Three protons in the 0h11/2 shell with a schematic force: bounds on the lowest I = 15/2 level

Three protons occupy one j = 11/2 orbit, a finite basis of 12 states. In MeV,
H = −2 n₀ − n₂ + 2 n₄ − n₆ − 3 n₈,
where n_J counts the pairs of angular momentum J = 0, 2, …, 10. Bound E, the lowest of the two levels with total spin I = 15/2.

Bounds are rounded outwards (lower ones down, upper ones up). Gaps and percentages come from the printed numbers.

⟨H⟩ depends only on the mean n_J ≥ 0, so minimizing it under any conditions that every state obeys bounds E from below. There are 3·2/2 = 3 pairs, so E ≥ 3·(−3) = −9. Written as a sum over pairs, I² fixes X = 6 n₂ + 20 n₄ + 42 n₆ + 72 n₈ + 110 n₁₀ at I(I + 1) + 3·1·j(j + 1) = 255/4 + 429/4 = 171. These sum rules give −8.38, at n₀ = 5/8 and n₈ = 19/8.

The square of the rank-k multipole operator (k = 2, …, 11) can't be negative. Recoupled into pairs, it is G_k = 3 + 2 Σ R_k(J) n_J ≥ 0, with R_k(J) = −12{11/2 11/2 J; 11/2 11/2 k} (a 6j symbol). With v particles unpaired (the seniority), the quasi-spin Casimir gives n₀ = (3 − v)(11 − v)/24. Only v = 3 occurs here, so n₀ = 0.

Of these 11 inequalities the minimum violates two. Each step imposes the violated one that raises the bound most.
1. Imposing n₀ ≤ 0 gives E ≥ −7.64, at n₂ = 15/22 and n₈ = 51/22. In its place, G₇ (which was −0.12) would give −8.33.
Now all 11 hold. The linear program's multipliers give a certificate, in which no term after the first is negative in this sector. Using Σ n_J = 3,
H = −84/11 + (113/33) n₄ + (12/11) n₆ + (137/33) n₁₀ + (13/11) (−n₀) − (1/33) (X − 171) ≥ −84/11.
Leaving out one group at a time, the linear program falls to −8.33 without seniority, and can spare the even-rank G_k or the odd-rank G_k.

Trial states in this sector bound E from above. One of greatest G₂, with n_J ≈ 0, 0.90, 0.03, 0.70, 0.40, 0.97, gives E ≤ −2.74. The best I = 15/2 vector in 7 determinants (3 ms), with n_J ≈ 0, 0.35, 0.26, 0.34, 2.01, 0.04, gives E ≤ −6.19. The best vector's excess of 1.45 MeV over −7.64 comes from the certificate's terms (multiplier times value in the unrounded state), led by (113/33)·0.259 for n₄ (61%), (12/11)·0.345 for n₆ (26%) and (137/33)·0.0427 for n₁₀ (12%). The other 1% is rounding.

For O of the form a†a†a† (T1) or a†a†a (T2), the three-body terms of O†O + OO† ≥ 0 cancel, which leaves 28 matrix conditions on the n_J, of size ≤ 6. Step 1 satisfies them all, so they gain nothing.
conditions | E ≥ | gap | time
sum rules | −8.38 | 58% | <1 ms
linear program | −7.64 | 38% | <1 ms
+ T1 | −7.64 | 38% | 20 ms
+ T2 | −7.64 | 38% | 40 ms
Gaps to the upper bound are shares of the 3.78 MeV of binding below −2.41, the mean energy of all states. So −7.64 ≤ E ≤ −6.19 MeV.

Nearby spins have these numbers of levels, two lower bounds and upper bound.
I | levels | linear program | + T1, T2 | E ≤
7/2 | 1 | −6.19 | −5.79 | −4.69
9/2 | 2 | −6.46 | −6.29 | −3.62
11/2 | 2 | −7.76 | −7.55 | −6.27
13/2 | 1 | −7.19 | −7.19 | 0.00
15/2 | 2 | −7.64 | −7.64 | −6.19
17/2 | 1 | −8.16 | −8.09 | −0.96
19/2 | 1 | −8.73 | −7.66 | −0.55
21/2 | 1 | −8.06 | −6.98 | −6.12
The ground state lies at or below −6.27. Run on all 12 possible spins, listed or not, the linear program leaves 9/2 ≤ I ≤ 21/2 for it, the least bound among the rest being −6.24 at I = 23/2. Adding T1 and T2 excludes no more.